Weighted clusters for the spin-1/2 Heisenberg model on the triangle-decorated quartz net, J = (−1, 0.8)

Spins 1/2 sit on the infinite quartz net with an extra site joined to both ends of every bond. Its 3D cell has nine sites (A1 to A3, B1 to B6), and A2(0,−1,0) is A2 shifted by (0,−1,0) cells. Each cell's 18 bonds form two symmetry classes:
class 1, J₁ = −1: A1–A2, A1–A2(0,−1,0), A1–A3, A1–A3(−1,−1,0), A2–A3(0,0,1), A2–A3(−1,0,1) (original bonds, making a connected net)
class 2, J₂ = 0.8: A1–B1, A1–B2, A1–B3, A1–B4, A2–B2, A2–B4(0,1,0), A2–B5, A2–B6, A3–B1(1,1,0), A3–B3, A3–B5(0,0,−1), A3–B6(1,0,−1) (making a connected net)
H = Σ J Sᵢ·Sⱼ counts each bond once, with ħ = 1. Bound the ground-state energy per site, e.

Bounds are rounded outwards (lower ones down, upper ones up). Unless stated otherwise, gaps and percentages come from the printed numbers.

Let c₁, c₂ be the means of ⟨S·S⟩ over each class. Then e = −(2/3)c₁ + (16/15)c₂. Adding angular momenta shows −c₁ ≥ −1/4 on a bond and 4c₂ ≥ −3/2 on a four-arm star (A1, B1, B2, B3, B4). Multiplying by 2/3 and 4/15 and summing gives e ≥ −0.5667.

Any state bounds e from above. These repeat a unit along the given cell vectors, perhaps with commuting or disjoint gates on top, so that interval arithmetic can evaluate them on the infinite lattice.
optimized unit | repeated by | e ≤
nine unentangled spins | (1,0,0) (0,1,0) (0,0,1) | −0.4333
nine spins with 18 commuting gates exp(−iθSᶻSᶻ), one a bond, in local axes | (1,0,0) (0,1,0) (0,0,1) | −0.4970
one 16-site and one 11-site cluster | (1,2,−1) (1,0,0) (0,1,1) | −0.4802
one 16-site and one 11-site cluster joined by six 4-site gates | (1,2,−1) (1,0,0) (0,1,1) | −0.5008

For Anderson's cluster bound, spread one cell's total couplings, −6 for c₁ and 9.6 for c₂, over the matching terms in a cluster, to make an operator W. Averaged over its symmetry copies, ⟨W⟩ = 9e in the ground state, so e ≥ λ/9 for its lowest eigenvalue λ. The weights can be tuned, and other terms added with weights that cancel over equivalent places, since neither changes that average. These are six of 49 clusters tried with tuned weights, each the best trade-off of bound and simplicity in its size range, except V, picked as a weaker contrast:
I, a class-2 bond with three of its seven neighbours: A1, B1, A3(−1,−1,0), B4, B3
II, a class-2 bond with five of its seven neighbours: A1, B1, A3(−1,−1,0), B4, A2(0,−1,0), B3, B2
III, B1 with its two neighbours and eight further sites: B1, A1, A3(−1,−1,0), B4, B6(0,−1,−1), A2(0,−1,0), A2(0,−1,−1), B3, B3(−1,−1,0), B2, B5(−1,−1,−1)
IV, B1 with its two neighbours and ten further sites: B1, A1, A3(−1,−1,0), B4, B6(0,−1,−1), A2(0,−1,0), A2(0,−1,−1), B2, B5(−1,−1,−1), A2, A2(−1,−1,−1), B3, B3(−1,−1,0)
V, A1 with its eight neighbours and four further sites: A1, B1, B2, B3, B4, A2, A3, A2(0,−1,0), A3(−1,−1,0), B5, B5(0,0,−1), B6(0,−1,0), B6(0,−1,−1)
VI, a class-1 hexagon with ten of its 30 neighbours: A1, A2, A1(0,1,0), A3(−1,0,0), A2(0,0,−1), A3, B3, B1(0,1,0), B2, B4(0,1,0), B5(0,0,−1), B6(0,0,−1), B5, B6, B2(0,0,−1), B4(0,1,−1)

The table has certified lower bounds on e, with the number of free weights in brackets. The gap is from a row's best bound to the best trial state's energy, relative to that energy's magnitude, 0.5008.
cluster | sites | bonds by class | equal weights | tuned weights | added pair terms | added four-site terms | gap | seconds
I | 5 | 1+4 | −0.6382 | −0.6112 (3) | none free | none free | 22% | <0.1
II | 7 | 2+6 | −0.6154 | −0.5667 (2) | −0.5667 (3) | −0.5667 (6) | 13% | 0.1
III | 11 | 3+10 | −0.5715 | −0.5309 (5) | −0.5278 (11) | −0.5278 (62) | 5.4% | 4
IV | 13 | 5+12 | −0.6010 | −0.5306 (7) | −0.5252 (16) | not run | 4.9% | 4
V | 13 | 4+12 | −0.5840 | −0.5464 (2) | −0.5368 (4) | not run | 7.2% | 0.8
VI | 16 | 6+16 | −0.5613 | −0.5454 (4) | −0.5366 (10) | not run | 7.1% | 26
On IV, tuned weights close 70% of the gap from −0.6010 and added pair terms 5.4%. The 13 sites of IV beat the 16 of VI by 0.0114.

Number the sites of III from 1 to 11. Each row's terms share its weight evenly.
for | terms | equal weight | mean in a ground state of that W | tuned weight
c₁ | 2–3 | −2 | 0.199 | −6.19
c₁ | 2–6, 3–7 | −4 | 0.226 | 0.19
c₂ | 1–2, 1–3 | 1.92 | −0.360 | 1.9
c₂ | 2–4, 3–5 | 1.92 | −0.331 | 2.56
c₂ | 2–8, 3–9 | 1.92 | −0.361 | 2.5
c₂ | 2–10, 3–11 | 1.92 | −0.361 | 2.5
c₂ | 4–6, 5–7 | 1.92 | −0.587 | 0.14
Equal weights let c₂ be −0.587 on 4–6 but −0.331 on the equivalent 2–4. Tuning gives these two terms the weights 0.070 and 1.3, and both means become −0.353 in a mixture of the tuned W's lowest states. For total Sᶻ = 1/2, 3/2, 5/2, 7/2, 9/2, W's lowest levels are −4.7777, −4.7777, −4.7773, −4.7772, −2.2057, and no other sector goes below the least of them. With these rounded weights, interval Cholesky factorization proves W ≥ −4.7778, so e ≥ −0.5309.

That optimum still tells apart operators that the lattice makes equivalent. Added terms equalize the sets (a) and (b) in turn, each the best of up to four tried, using two of the six further free weights.
set | added terms | mean just before its turn | weight
(a) | S·S on 1–4, 1–5 | 0.244 | −1.27
(a) | S·S on 8–10, 9–11 | 0.250 | 1.27
(b) | S·S on 1–6, 1–7 | −0.291 | −0.2
(b) | S·S on 2–5, 3–4 | −0.264 | 0.2
The seven earlier weights are now −6.01, 0.01, 1.92, 2.45, 2.52, 2.52, 0.19. With this rounding, W ≥ −4.7690, so e ≥ −0.5299, a gain of 0.001. With unrounded weights, the two steps bring 70% and 30% of the gain. The table's −0.5278 comes from a separate certificate, with all eleven free weights tuned to seven decimals.

The best lower bound is the table's entry for IV with added pair terms, whose certificate isn't printed. So −0.5252 ≤ e ≤ −0.5008, which is 0.0675 to 0.0919 below the unentangled state's −0.4333. Quantum Monte Carlo on 1296 sites at temperature 1/40 gives an uncertified −0.5052 ± 0.0001, 82% of the way from the lower bound to the upper.
uncertified mean | optimum of cluster IV | best trial state | difference × coefficient in e
c₁ | 0.2354 | 0.2076 | 0.0185
c₂ | −0.3452 | −0.3398 | 0.0058
The last column adds up to 0.0243, which differs from cluster IV's gap of 0.0244 owing to rounding.

Retuning cluster IV, without added terms, at other values of J₂ gives these bounds, beside its uncertified means:
J₂ | e ≥ | c₁ | c₂
0.2 | −0.2543 | 0.25 | −0.33
0.4 | −0.3448 | 0.24 | −0.34
0.6 | −0.4371 | 0.24 | −0.35
1 | −0.6250 | 0.23 | −0.36
1.2 | −0.7200 | 0.22 | −0.36
1.6 | −0.9112 | 0.22 | −0.36
Used as a trial state at another J₂, the original ground state has energy e + ((4/3)c₂)(J₂ − 0.8), which can't be below that row's bound. Since e ≤ −0.5008, J₂ = 1.6 gives c₂ ≥ (−0.9112 + 0.5008)/(16/15) ≥ −0.385 and J₂ = 0.2 gives c₂ ≤ (−0.2543 + 0.5008)/(−0.8) ≤ −0.308.